An acceptor in a spherical valence band under uniaxial strain

The Luttinger parameters are γ₁ = 1 and γ₂ = γ₃ = 0.35. With spin-3/2 matrices J, in effective atomic units, H = 0.9375p² − 0.35(p·J)² + 0.05J_z² − 1/r. Enclose E, the lowest level with F_z = L_z + J_z = 5/2 and odd parity, in the 3D continuum.

Bounds are rounded outwards (lower ones down, upper ones up). Gaps and percentages come from the printed numbers.

The bands' inverse masses are 0.3 and 1.7. At p = 0 the states J_z = 3/2, 1/2, −1/2, −3/2 have energies 0.1125, 0.0125, 0.0125 and 0.1125, so the lowest edge is E₀ = 0.0125. The kinetic energy is ½p·Gp for a 12×12 matrix G, whose symmetric choice has eigenvalues −0.4 (×4), 1.35 (×6) and 2.75 (×2). The momenta commute, so 0.7iε_abc J_c can be added to G_ab for free, which makes them 0.3 (×10) and 4.5 (×2).

The kinetic energy is at least 0.15p², and the sector's lowest Coulomb level has n = 2, so E ≥ −1/(2·0.3·2²) + 0.0125 ≥ −0.4042. From above, the trial function r e^(−λr) with nℓ, m, spin = 2p, 1, 3/2 has ⟨H⟩ = 0.57λ² − 0.5λ + 0.1125, and λ = 0.44 gives E ≤ 0.0029.

To prove E ≥ ε, show that H − ε has no negative eigenvalue. For a share t of the kinetic energy, write H − ε = [t(p² + λ²)/2 − 1/r] + W. The bracket is diagonal in the Sturmians, which are Coulomb functions with the common exponent λ and ⟨1/r⟩ = 1. Its entries are tλn − 1, with n = radial nodes + ℓ + 1, so only the first few are negative. W is a sum of squares ‖Xψ‖². Projecting each Xψ on a few Sturmians can only lower it, and leaves a finite matrix (Bazley–Fox).

Take t = 0.29, λ = 1.3 and ε = −0.2326, so that W = ½p·(G − 0.29)p + diag(0.10005, 0.00005, 0.00005, 0.10005). Drop the last term, which is positive. Let c₁ to c₆ be ψ's coefficients on (nℓ, m, spin) = (2p, 1, 3/2), (3p, 1, 3/2), (4p, 1, 3/2), (4f, 3, −1/2), (4f, 2, 1/2), (4f, 1, 3/2). The bracket is nonnegative on all others, and on these it gives
  −0.246c₁² + 0.131c₂² + 0.508c₃² + 0.508c₄² + 0.508c₅² + 0.508c₆².
Projected on n ≤ 3, the term in p·(G − t)p adds
  0.9216(c₁ + 0.002351c₂ − 0.3147c₃ + 0.8552c₄ − 0.6982c₅ + 0.3824c₆)²
  + 0.006495(c₂ + (√10/5)c₃ − (14√3/85)c₄ + (14√2/85)c₅ − 0.1276c₆)²
  + 0.003250(c₃)²
  + 0.01778(c₄ − (14√6/93)c₅ + (14√5/155)c₆)²
  + 0.01269(c₅ − 0.1267c₆)²
  + 0.01043(c₆)².
The sum has the diagonal 0.676, 0.138, 0.605, 1.20, 0.973, 0.654. Eliminating c₆ down to c₁ gives the pivots 0.654, 0.878, 0.836, 0.540, 0.137, 0.015. With no negative pivots, E ≥ −0.2326.

Now every square is projected on n ≤ N + 1 and ℓ ≤ max ℓ + 1. The upper bound is Rayleigh–Ritz's on n ≤ N, with its own λ, and both are checked in interval arithmetic.
N | max ℓ | functions | λ | t | lower | upper | gap/binding | seconds, given λ
2 | 1 | 1 | 1.2 | 0.28 | −0.190 | 0.01 | 1.2 | 0.1
3 | 2 | 2 | 1.1 | 0.296 | −0.168 | 0.01 | 1.0 | 0.09
4 | 3 | 6 | 1.1 | 0.286 | −0.1607 | −0.1542 | 0.038 | 0.1
6 | 5 | 18 | 1.5 | 0.15 | −0.15817 | −0.15688 | 0.0076 | 0.09
8 | 6 | 34 | 1.5 | 0.15 | −0.15773 | −0.157492 | 0.0014 | 0.1
11 | 7 | 74 | 2 | 0.085 | −0.157594 | −0.1575541 | 2.3e-4 | 0.1
15 | 8 | 122 | 2 | 0.085 | −0.1575672 | −0.1575620 | 3.1e-5 | 0.2
21 | 9 | 242 | 2.5 | 0.054 | −0.15756399 | −0.15756355 | 2.6e-6 | 0.3
29 | 11 | 442 | 3 | 0.037 | −0.157563670 | −0.157563627 | 2.5e-7 | 0.7
The binding energy obeys 0.170063627 ≤ E₀ − E ≤ 0.170063670, and relative gaps use its lower end. The earlier lower bounds fall short of the best upper one by 145% (heaviest mass) and 44% (the worked projection).

Keeping only the lowest angular momenta, at N = 15 and the same λ, with t searched afresh:
max ℓ | its weight in ψ at N = 29 (uncertified) | lower | upper
1 | 0.5256 | −0.216 | 0.01
3 | 0.4728 | −0.15775 | −0.15689
5 | 0.0016 | −0.1575676 | −0.1575599

The best Ritz function's moments (uncertified), with the first trial's in brackets, are ⟨1/r⟩ ≈ 0.449 (0.220), ⟨r⟩ ≈ 2.94 (5.68), ⟨p²⟩ ≈ 1.42 (0.194), ⟨J_z⟩ ≈ 0.748 (1.50) and ⟨J_z²⟩ ≈ 1.34 (2.25).

Varying the coefficient of J_z²:
coefficient of J_z² | E₀ | binding at least | at most
0 | 0 | 0.23027 | 0.23028
0.025 | 0.00625 | 0.19877 | 0.19879
0.05 | 0.0125 | 0.17006 | 0.17007
0.1 | 0.025 | 0.12148 | 0.12150
0.2 | 0.05 | 0.06304 | 0.06305

The sector's lowest level of H + gJ_z² is concave in g, and its slope is the mean ⟨J_z²⟩. So the chords between lower bounds at ±g and E ≤ −0.157563627 enclose that mean.
g | lower at g | lower at −g | mean ≥ | ≤
0.01 | −0.144387285 | −0.171206619 | 1.317 | 1.365
0.002 | −0.154890832 | −0.160255173 | 1.3363 | 1.3458
0.0002 | −0.157295546 | −0.157831982 | 1.3404 | 1.3418